Contact wells on a network of wires

(a) A network has the vertices A, B, C, wires of lengths AB = 1 and BC = 1, and one infinite lead at A, one infinite lead at B and one infinite lead at C. A continuous ψ on it has the energy ∫ψ′² − Σgᵢψ(i)², with g = (1, 1/2, 1) at the vertices. Enclose the lowest energy E₀.
(b) As in (a), with g = (1, 1/2, 2).
(c) As in (a), with g = (1, 1/2, 3).

Bounds are rounded outwards (lower ones down, upper ones up). Gaps and percentages come from the rounded numbers as printed.

(a) At fixed values v on the wells, the least ∫(ψ′² + κ²ψ²) is κv·Mv. A stretch of length L adds coth κL to M's diagonal at both ends and −1/sinh κL between them, and a half-line adds 1. So E₀ ≥ −κ² exactly when κM − diag g ≥ 0, and as no off-diagonal entry is positive it is enough that κ(Mv)ᵢ ≥ gᵢvᵢ for one positive v. Rational e^κ makes M rational.

κ = ln(5/2) gives (coth, 1/sinh) = (29/21, 20/21) for L = 1. With v = (1, 1, 1),
  (10/7) ln(5/2) ≥ 1, as (Mv)₁ = 50/21 − 20/21 = 10/7
  (13/7) ln(5/2) ≥ 1/2, as (Mv)₂ = −20/21 + 79/21 − 20/21 = 13/7
  (10/7) ln(5/2) ≥ 1, as (Mv)₃ = −20/21 + 50/21 = 10/7
so E₀ ≥ −ln²(5/2) > −0.840.

κ = ln 2 gives (coth, 1/sinh) = (5/3, 4/3) for L = 1. With v = (4, 3, 4),
  (20/3) ln 2 ≥ 4, as (Mv)₁ = 32/3 − 4 = 20/3
  (7/3) ln 2 ≥ 3/2, as (Mv)₂ = −16/3 + 13 − 16/3 = 7/3
  (20/3) ln 2 ≥ 4, as (Mv)₃ = −4 + 32/3 = 20/3
so E₀ ≥ −ln²2 > −0.481.

κ = ln(9/5) gives (coth, 1/sinh) = (53/28, 45/28) for L = 1. Then v = (1, 1, 1) has Mv = (9/7, 11/7, 9/7), and κv·Mv = (9/7 + 11/7 + 9/7) ln(9/5) < 1 + 1/2 + 1 = Σgv². So E₀ ≤ −ln²(9/5) < −0.345.

So −0.481 ≤ E₀ ≤ −0.345, a gap of 35% of |E₀|. Numerically (uncertified) E₀ ≈ −0.3837. On the same scale the lower bounds −0.840 and −0.481 miss it by 119% and 25%, and the upper by 10%.

(b) κ = ln 4 gives (coth, 1/sinh) = (17/15, 8/15) for L = 1. With v = (1, 1, 1),
  (8/5) ln 4 ≥ 1, as (Mv)₁ = 32/15 − 8/15 = 8/5
  (11/5) ln 4 ≥ 1/2, as (Mv)₂ = −8/15 + 49/15 − 8/15 = 11/5
  (8/5) ln 4 ≥ 2, as (Mv)₃ = −8/15 + 32/15 = 8/5
so E₀ ≥ −ln²4 > −1.922.

κ = ln(11/4) gives (coth, 1/sinh) = (137/105, 88/105) for L = 1. With v = (2, 3, 8),
  (44/21) ln(11/4) ≥ 2, as (Mv)₁ = 484/105 − 88/35 = 44/21
  (257/105) ln(11/4) ≥ 3/2, as (Mv)₂ = −176/105 + 379/35 − 704/105 = 257/105
  (1672/105) ln(11/4) ≥ 16, as (Mv)₃ = −88/35 + 1936/105 = 1672/105
so E₀ ≥ −ln²(11/4) > −1.024.

κ = ln(8/3) gives (coth, 1/sinh) = (73/55, 48/55) for L = 1. Then v = (1, 2, 6) has Mv = (32/55, 6/5, 672/55), and κv·Mv = (32/55 + 12/5 + 4032/55) ln(8/3) < 1 + 2 + 72 = Σgv². So E₀ ≤ −ln²(8/3) < −0.962.

So −1.024 ≤ E₀ ≤ −0.962, a gap of 6.4% of |E₀|. Numerically (uncertified) E₀ ≈ −0.9702. On the same scale the lower bounds −1.922 and −1.024 miss it by 98% and 5.5%, and the upper by 0.85%.

(c) κ = ln 6 gives (coth, 1/sinh) = (37/35, 12/35) for L = 1. With v = (1, 1, 1),
  (12/7) ln 6 ≥ 1, as (Mv)₁ = 72/35 − 12/35 = 12/7
  (17/7) ln 6 ≥ 1/2, as (Mv)₂ = −12/35 + 109/35 − 12/35 = 17/7
  (12/7) ln 6 ≥ 3, as (Mv)₃ = −12/35 + 72/35 = 12/7
so E₀ ≥ −ln²6 > −3.211.

κ = ln(9/2) gives (coth, 1/sinh) = (85/77, 36/77) for L = 1. With v = (1, 1, 5),
  (18/11) ln(9/2) ≥ 1, as (Mv)₁ = 162/77 − 36/77 = 18/11
  (31/77) ln(9/2) ≥ 1/2, as (Mv)₂ = −36/77 + 247/77 − 180/77 = 31/77
  (774/77) ln(9/2) ≥ 15, as (Mv)₃ = −36/77 + 810/77 = 774/77
so E₀ ≥ −ln²(9/2) > −2.263.

κ = ln 4 gives (coth, 1/sinh) = (17/15, 8/15) for L = 1. Then v = (0, 0, 1) has Mv = (0, −8/15, 32/15), and κv·Mv = (32/15) ln 4 < 3 = Σgv². So E₀ ≤ −ln²4 < −1.921.

So −2.263 ≤ E₀ ≤ −1.921, a gap of 16% of |E₀|. Numerically (uncertified) E₀ ≈ −2.1959. On the same scale the lower bounds −3.211 and −2.263 miss it by 46% and 3.1%, and the upper by 13%.